Weighted clusters for the spin-1/2 J–Q model on an eight-coordinated hexagonal net, J = (1, 1), Q = 0.5

Spins 1/2 sit on an infinite eight-coordinated hexagonal net. Its 3D cell has six sites (A1 to A6), and A4(−1,0,0) is A4 shifted by (−1,0,0) cells. Each cell's 24 bonds form two symmetry classes:
class 1, J₁ = 1: A1–A4, A1–A4(−1,0,0), A1–A6, A1–A6(−1,−1,0), A2–A3, A2–A3(0,1,0), A2–A5, A2–A5(1,1,0), A3–A5, A3–A5(1,0,0), A4–A6, A4–A6(0,−1,0) (making sheets)
class 2, J₂ = 1: A1–A2, A1–A2(−1,−1,−1), A1–A3, A1–A3(−1,0,−1), A2–A4, A2–A4(0,1,1), A3–A6, A3–A6(0,−1,1), A4–A5, A4–A5(1,0,−1), A5–A6, A5–A6(−1,−1,1) (making a connected net)
H = Σ J Sᵢ·Sⱼ − Q Σ R counts each bond once, with Q = 0.5 and ħ = 1. Each cell has a term R on the rings A1–A2(−1,−1,−1)–A5(0,0,−1)–A6(−1,−1,0), A1–A2–A5–A6, A1–A3(−1,0,−1)–A5(0,0,−1)–A4(−1,0,0), A1–A3–A5–A4, A2–A3–A6–A4 and A2–A3(0,1,0)–A6(0,0,1)–A4(0,1,1). On a ring 1–2–3–4, R = Π₁₂Π₃₄ + Π₁₄Π₂₃, with the singlet projector Πᵢⱼ = 1/4 − Sᵢ·Sⱼ. Bound the ground-state energy per site, e.

Bounds are rounded outwards (lower ones down, upper ones up). Gaps and percentages come from the printed numbers.

Let c₁, c₂ be the means of ⟨S·S⟩ over each class and r that of ⟨R⟩ over the rings. Then e = 2c₁ + 2c₂ − 0.5 r. One bond has S·S = −3/4, 1/4 at total spin 0, 1, with levels −0.75, 0.25. R lies between 0 and 3/2. Term by term, e ≥ −5 × 0.75 = −3.7500.

Any state bounds e from above. These repeat a unit along the given cell vectors, perhaps with commuting or disjoint gates on top, so that interval arithmetic can evaluate them on the infinite lattice.
optimized unit | repeated by | e ≤
six unentangled spins | (1,0,0) (0,1,0) (0,0,1) | −0.6406
two 12-site clusters | (1,2,0) (1,0,0) (0,0,2) | −0.7325
two 12-site clusters joined by six 4-site gates | (1,2,0) (1,0,0) (0,0,2) | −0.7738

For Anderson's cluster bound, spread one cell's total couplings, 12 for c₁, 12 for c₂ and −3 for r, over the matching terms in a cluster, to make an operator W. Averaged over its symmetry copies, ⟨W⟩ = 6e in the ground state, so e ≥ λ/6 for its lowest eigenvalue λ. The weights can be tuned, and other terms added with weights that cancel over equivalent places, since neither changes that average. These are six of 47 clusters tried with tuned weights, each the best trade-off of bound and simplicity in its size range, except V, picked as a weaker contrast:
I, a class-1 triangle with three of its 15 neighbours: A1, A4, A6, A2, A3, A5
II, A1 with six of its eight neighbours and one further site: A1, A4(−1,0,0), A6(−1,−1,0), A3(−1,0,−1), A2(−1,−1,−1), A5(0,0,−1), A6, A3
III, A1 with its eight neighbours and two further sites: A1, A4, A6, A4(−1,0,0), A6(−1,−1,0), A5, A5(0,0,−1), A2, A3, A3(−1,0,−1), A2(−1,−1,−1)
IV, a triangle with nine of its 15 neighbours and one further site: A1, A2, A3, A5, A4, A6, A4(−1,0,0), A6(−1,−1,0), A5(0,0,−1), A3(−1,0,−1), A2(−1,−1,−1), A1(1,0,1), A1(1,1,1)
V, A1 with its eight neighbours and four further sites: A1, A4, A6, A4(−1,0,0), A6(−1,−1,0), A2, A3, A3(−1,0,−1), A2(−1,−1,−1), A4(0,1,0), A6(−1,0,0), A6(0,−1,0), A4(−1,−1,0)
VI, A1 with its eight neighbours and six further sites: A1, A4, A6, A4(−1,0,0), A6(−1,−1,0), A5, A5(0,0,−1), A2, A3, A3(−1,0,−1), A2(−1,−1,−1), A4(0,0,−1), A6(0,0,−1), A4(−1,0,1), A6(−1,−1,1)

The table has certified lower bounds on e, with the number of free weights in brackets. The gap is from a row's best bound to the best trial state's energy, relative to 0.7113, that state's depth below the infinite-temperature energy −0.0625.
cluster | sites | bonds by class | equal weights | tuned weights | added pair terms | added four-site terms | gap | seconds
I | 6 | 6+6 | −1.0834 | none free | none free | none free | 44% | <0.1
II | 8 | 7+8 | −1.1431 | −1.0667 (15) | −1.0667 (19) | −1.0371 (68) | 37% | 0.2
III | 11 | 12+12 | −1.0495 | −0.9659 (6) | −0.9565 (7) | −0.9534 (24) | 25% | 0.7
IV | 13 | 12+14 | −1.1009 | −0.9659 (16) | −0.9558 (28) | not run | 26% | 4
V | 13 | 12+8 | −1.6703 | −1.0834 (4) | −1.0803 (8) | not run | 43% | 1
VI | 15 | 14+16 | −1.1348 | −0.9649 (8) | −0.9462 (17) | not run | 24% | 10
On VI, tuned weights close 47% of the gap from −1.1348 and added pair terms 5.2%. The 11 sites of III beat the 13 of V by 0.1269.

Number the sites of III from 1 to 11. Each row's terms share its weight evenly.
for | terms | equal weight | mean in a ground state of that W | tuned weight
c₁ | 1–2, 1–3, 1–4, 1–5 | 4 | −0.082 | 7.65
c₁ | 2–3, 4–5 | 2 | −0.336 | 2.01
c₁ | 6–8, 6–9, 7–10, 7–11 | 4 | −0.082 | 0.33
c₁ | 8–9, 10–11 | 2 | −0.336 | 2.01
c₂ | 1–8, 1–9, 1–10, 1–11 | 4 | −0.082 | 7.65
c₂ | 2–6, 3–6, 4–7, 5–7 | 4 | −0.082 | 0.33
c₂ | 2–8, 3–9, 4–11, 5–10 | 4 | −0.336 | 4.02
r | 1–8–6–3, 1–9–6–2, 1–10–7–4, 1–11–7–5 | −2 | 0.564 | −3.29
r | 8–9–3–2, 11–10–5–4 | −1 | 1.172 | 0.29
Equal weights let c₂ be −0.336 on 2–8 but −0.082 on the equivalent 1–8. Tuning gives these two terms the weights 1.0 and 1.9, and both means become −0.170 in a mixture of the tuned W's lowest states. For total Sᶻ = 1/2, 3/2, 5/2, 7/2, 9/2, W's lowest levels are −5.7977, −5.7977, −5.5916, −4.0993, −2.6109, and no other sector goes below the least of them. With these rounded weights, interval Cholesky factorization proves W ≥ −5.7978, so e ≥ −0.9663. The table's −0.9659 comes from a separate certificate, with the weights tuned to seven decimals.

That optimum still tells apart operators that the lattice makes equivalent. Added terms equalize the set below.
added terms | mean beforehand | weight
S·S on 1–6, 1–7 | 0.152 | −1.798
S·S on 2–9, 3–8, 4–10, 5–11 | 0.250 | 1.798
The nine earlier weights are now 7.297, 2.042, 0.619, 2.042, 7.297, 0.62, 4.083, −3.235, 0.235. With this rounding, W ≥ −5.7387, so e ≥ −0.9565, a gain of 0.0098.

The best lower bound is the table's entry for VI with added pair terms, whose certificate isn't printed. So −0.9462 ≤ e ≤ −0.7738, which is 0.1332 to 0.3056 below the unentangled state's −0.6406. Diagonalizing 18 sites with periods (2,1,0) (1,2,0) (0,0,1) gives an uncertified −0.9206.
uncertified mean | optimum of cluster VI | best trial state | difference × coefficient in e
c₁ | −0.1804 | −0.1526 | 0.0556
c₂ | −0.1576 | −0.1495 | 0.0162
r | 0.5402 | 0.3392 | 0.1005
The last column adds up to 0.1723, which differs from cluster VI's gap of 0.1724 owing to rounding.

Retuning cluster III, without added terms, at other values of Q gives these bounds, beside its uncertified means:
Q | e ≥ | c₁ | c₂ | r
−0.1 | −0.7522 | −0.19 | −0.19 | 0.17
0.1 | −0.7920 | −0.19 | −0.19 | 0.23
0.3 | −0.8654 | −0.18 | −0.18 | 0.44
0.7 | −1.0819 | −0.17 | −0.17 | 0.59
0.9 | −1.2018 | −0.16 | −0.16 | 0.60
1.3 | −1.4463 | −0.16 | −0.16 | 0.62
Used as a trial state at another Q, the original ground state has energy e + (−r)(Q − 0.5), which can't be below that row's bound. Since e ≤ −0.7738, Q = 1.3 gives r ≤ (−1.4463 + 0.7738)/(−0.8) ≤ 0.841 and Q = −0.1 gives r ≥ (−0.7522 + 0.7738)/0.6 ≥ 0.036.